Stark shift of (Z)-1-iodopropene at 50 kV/cm

Treat (Z)-1-iodopropene (SMILES C/C=C\I) as a rigid rotor with principal axes a, b and c, ignoring nuclear spin. Its calculated dipole (B3LYP/def2-SVPD) is 1.68 D along the a axis and 0.23 D along the b axis. With no angular momentum about the field, a state is a function of the field's direction n = (x, y, z) in the frame (a, b, c). In GHz, with its rounded rotational constants, a coupling of 0.5034 per D·kV/cm and L = −i n×∇ on the unit sphere,

H = 12.7 L_x² + 1.85 L_y² + 1.63 L_z² − 42.3x − 5.8y.

Bound its lowest eigenvalue E, and how well 50 kV/cm orients the dipole. All claims are about this model, not about experiment.

Bounds, including derived ones and any figure marked "at least", are rounded outwards (lower ones down, upper ones up), and the field term's minimum is rounded down. Gaps and percentages come from the printed bounds.

The field term alone gives E ≥ −42.6958. To use the kinetic energy, take Barta's bound E ≥ min Hψ/ψ with ψ = exp(k·n). The linear part of this local energy is (3.48k_x − 42.3)x + (14.33k_y − 5.8)y, when k_z = 0, and the rest is −12.7(n×k)_x² − 1.85(n×k)_y² − 1.63(n×k)_z². Cancelling the linear part, with k ≈ (12.2, 0.405, 0), proves E ≥ −276, worse than before. The better choice k = (3.1, 0.23, 0) has

Hψ/ψ ≈ −31.512x − 2.5041y − 0.0862x² + 2.3244xy − 15.6643y² − 18.4503z².

Add 18.451(x² + y² + z² − 1), which is zero, and complete the squares:

18.36(x + 0.06328y − 0.8579)² + 2.713(y − 0.09397)² + 0.00067z² − 31.9928.

Done in exact fractions, this gives E ≥ −31.993.

From above, k = (3.46, 0.25, 0) has |⟨n⟩| = coth 2|k| − 1/(2|k|) = 0.8558690, with |k| = 3.469020, and energy (0.8558690/3.469020)(1.74·3.46² + 7.165·0.25² − 42.3·3.46 − 5.8·0.25). Hence E ≤ −31.217.

For a convergent ladder, keep the spherical harmonics up to J, and within the rest replace the field term by its minimum, about −42.6958. That lowers H and leaves only shell J + 1 coupled; higher shells lie above 1.63(J + 2)(J + 3) − 42.6958. At J = 0 the coupled levels solve E = −42.3²/[3(−39.22 − E)] − 5.8²/[3(−28.37 − E)], the rest of shell 1 lies at −28.15, and the bound is the least of all these.

J | lower | Ritz (upper) | gap/|E| | time
0 | −52 | 0 | 166% | 3 ms
1 | −46 | −22 | 77% | 4 ms
2 | −37.7 | −29.2 | 27% | 5 ms
3 | −32.1 | −30.9 | 3.8% | 5 ms
4 | −31.275 | −31.204 | 0.23% | 6 ms
5 | −31.2385 | −31.2351 | 0.011% | 8 ms
6 | −31.23712 | −31.23700 | 0.00038% | 8 ms
7 | −31.237079 | −31.237076 | 9.6×10⁻⁶% | 10 ms

So the exponentials miss E by 2.4% from below and 0.064% from above, and the ladder passes them at J = 4 and J = 5. Second-order perturbation theory, −(42.3²/3.48 + 5.8²/14.33)/3 = −172, is too low by at least 140. Harmonic libration about the field, with quanta 11.80 and 13.23, gives half their sum less 42.6958, or −30.18, too high by at least 1.0. Taken alone, the dipole along a gives [−31.057, −31.056] and the dipole along b gives [−0.75981, −0.75980]; their sum is too low by at least 0.57.

E is concave in the field, and its slope against the relative field is −√(42.3² + 5.8²)⟨cos⟩, for the angle between dipole and field. At 49.5 and 50.5 kV/cm it is at least −30.87261 and −31.60187, against at most −31.23707 midway. So (−30.87261 + 31.23707)/0.01 ≤ √(42.3² + 5.8²)⟨cos⟩ ≤ (−31.23707 + 31.60187)/0.01, and for (Z)-1-iodopropene ⟨cos⟩ lies in [0.85362, 0.85442]. The last Ritz state has ⟨n⟩ = (0.853, 0.062, 0), uncertified, for a dipole along (0.991, 0.136, 0). The next eigenvalue of this H, 3.48 above E without a field, lies in [−10.47341, −10.47322] by the last row's matrices, which is 20.7636 to 20.7639 above it.

Gaps and ratios use the printed bounds unless stated. Intermediate decimals and uncertified values are each rounded from full precision. The comparisons with E use the table's best bounds, which are tighter than the worked exponentials'.